Bounds on the spin states of two spin-1/2 ions joined by two ligands at 95°

The cluster has six orbitals and 10 electrons, with model parameters in eV:
- ions A and B: orbital d₁ at ε = 2; U = 3
- ligands L and M: orbitals x and y at ε = −6; U = 4, J = 1.2
Each atom has Σ εᵢnᵢ + U Σ nᵢ↑nᵢ↓, plus Kanamori's (U − 5J/2)nᵢnⱼ − 2J Sᵢ·Sⱼ + J(c†ᵢ↑c†ᵢ↓cⱼ↓cⱼ↑ + h.c.) for each pair of its orbitals. The hopping −t Σσ (c†ᵢσ cⱼσ + h.c.) has t = 0.44 for A(d₁)–L(x) and A(d₁)–M(x); t = −0.44 for B(d₁)–L(x) and B(d₁)–M(x); t = 0.41 for A(d₁)–L(y), B(d₁)–L(y), A(d₁)–M(y) and B(d₁)–M(y); t = −0.1 for A(d₁)–B(d₁).

E(S) is this finite model's lowest energy with total spin S, measured from −20 eV, the rounded minimum without hopping. Which spin is lowest, and how much of the Hilbert space does a proof need?

Bounds are rounded outwards (lower ones down, upper ones up, after a tiny safety margin that can shift even round values). Differences and percentages come from the printed numbers.

Write n(s) for an atom with n electrons and spin s. The atomic multiplets used below are
- A and B: 0(0) at 0; 1(1/2) at 2; 2(0) at 7
- L and M: 2(1) at −11.6; 2(0) at −9.2 and −6.8; 3(1/2) at −12; 4(0) at −12

Sort the states of spin S into classes by the multiplet on each atom, merging classes that differ by a symmetry of the bond pattern. If a state's parts have lengths xₖ, then ⟨H⟩ ≥ Σ fₖxₖ² − 2Σ τₖₗxₖxₗ, where fₖ is class k's atomic energy and τₖₗ, for l < k, is the norm of the hopping between two classes. So this comparison matrix's lowest eigenvalue bounds E(S) from below. The matrix has six classes for S = 0 and four classes for S = 1. Hopping within a class lowers f by the amount shown.

class | A L M B | f | τ to earlier rows, S = 0 | τ to earlier rows, S = 1 | x² at the bound, S = 0 | true weight
1 | 1(1/2) 4(0) 4(0) 1(1/2) | 0 | – | – | 0.908 | 0.944
2 | 2(0) 4(0) 4(0) 0(0) | 3 | 0.200 to 1 | no such state | 0.023 | 0.004
3 | 2(0) 4(0) 3(1/2) 1(1/2) | 5 | 1.20 to 1, 1.20 to 2, 0.100 within | 1.20 to 1, 0.100 within | 0.068 | 0.051
4 | 2(0) 3(1/2) 3(1/2) 2(0) | 10 | 0.880 to 3 | 0.880 to 3 | 0.0005 | 0.0003
5 | 2(0) 4(0) 2(1) 2(0) | 10.4 | no such state | 0.851 to 3 | – | –
6 | 2(0) 4(0) 2(0) 2(0) | 12.8 | 0.851 to 3 | no such state | 0.0003 | 0.0002
7 | 2(0) 4(0) 2(0) 2(0) | 15.2 | 0.851 to 3 | no such state | 0.0002 | <10⁻⁵

With their entries unrounded, the matrices' lowest eigenvalues are at least −0.3609 and −0.2869. Next, keep all states below a cut in f. Alone they give an upper bound. Keeping their coupling to the rest, whose own block is replaced by floors from its comparison matrix, gives a lower bound. For S = 0 the cuts keep 1 and 11 of 21 states. The last row is a verified diagonalization, and the others took 0.05 s in all.

method | E(0) | E(1)
classes by charge alone | ≥ −0.3580 | ≥ −0.2869
classes by multiplet | ≥ −0.3609 | ≥ −0.2869
cut at 1 eV | [−0.361, 0.001] | [−0.287, 0.001]
cut at 6 eV | [−0.2913, −0.2849] | [−0.2818, −0.2747]
all states | [−0.29121, −0.29120] | [−0.28172, −0.28171]

For S = 0 the multiplet bound misses the last row's upper end by 0.0697 eV, or 24% of |E(0)|, which measures the gain from hopping. Making the true state's couplings between classes all negative changes nothing, so the slack comes from its parts not attaining the norms and floors. Finer classes needn't help: for S = 0, splitting the charge classes by multiplet lowers the bound. The ground state is a singlet, and the triplet is 9.48 to 9.50 meV higher. Given its upper bound, the rows down to classes by charge alone already exclude the other spin shown.

With every hopping scaled, the bound by multiplet and a numerical eigenvector give these brackets.

factor | E(0) | E(1) | width/|E(0)|
0.25 | [−0.01970, −0.01883] | [−0.01815, −0.01805] | 4.6%
0.5 | [−0.0825, −0.0747] | [−0.07255, −0.07186] | 10%
1.5 | [−0.865, −0.631] | [−0.630, −0.614] | 37%
2 | [−1.570, −1.073] | [−1.082, −1.048] | 46%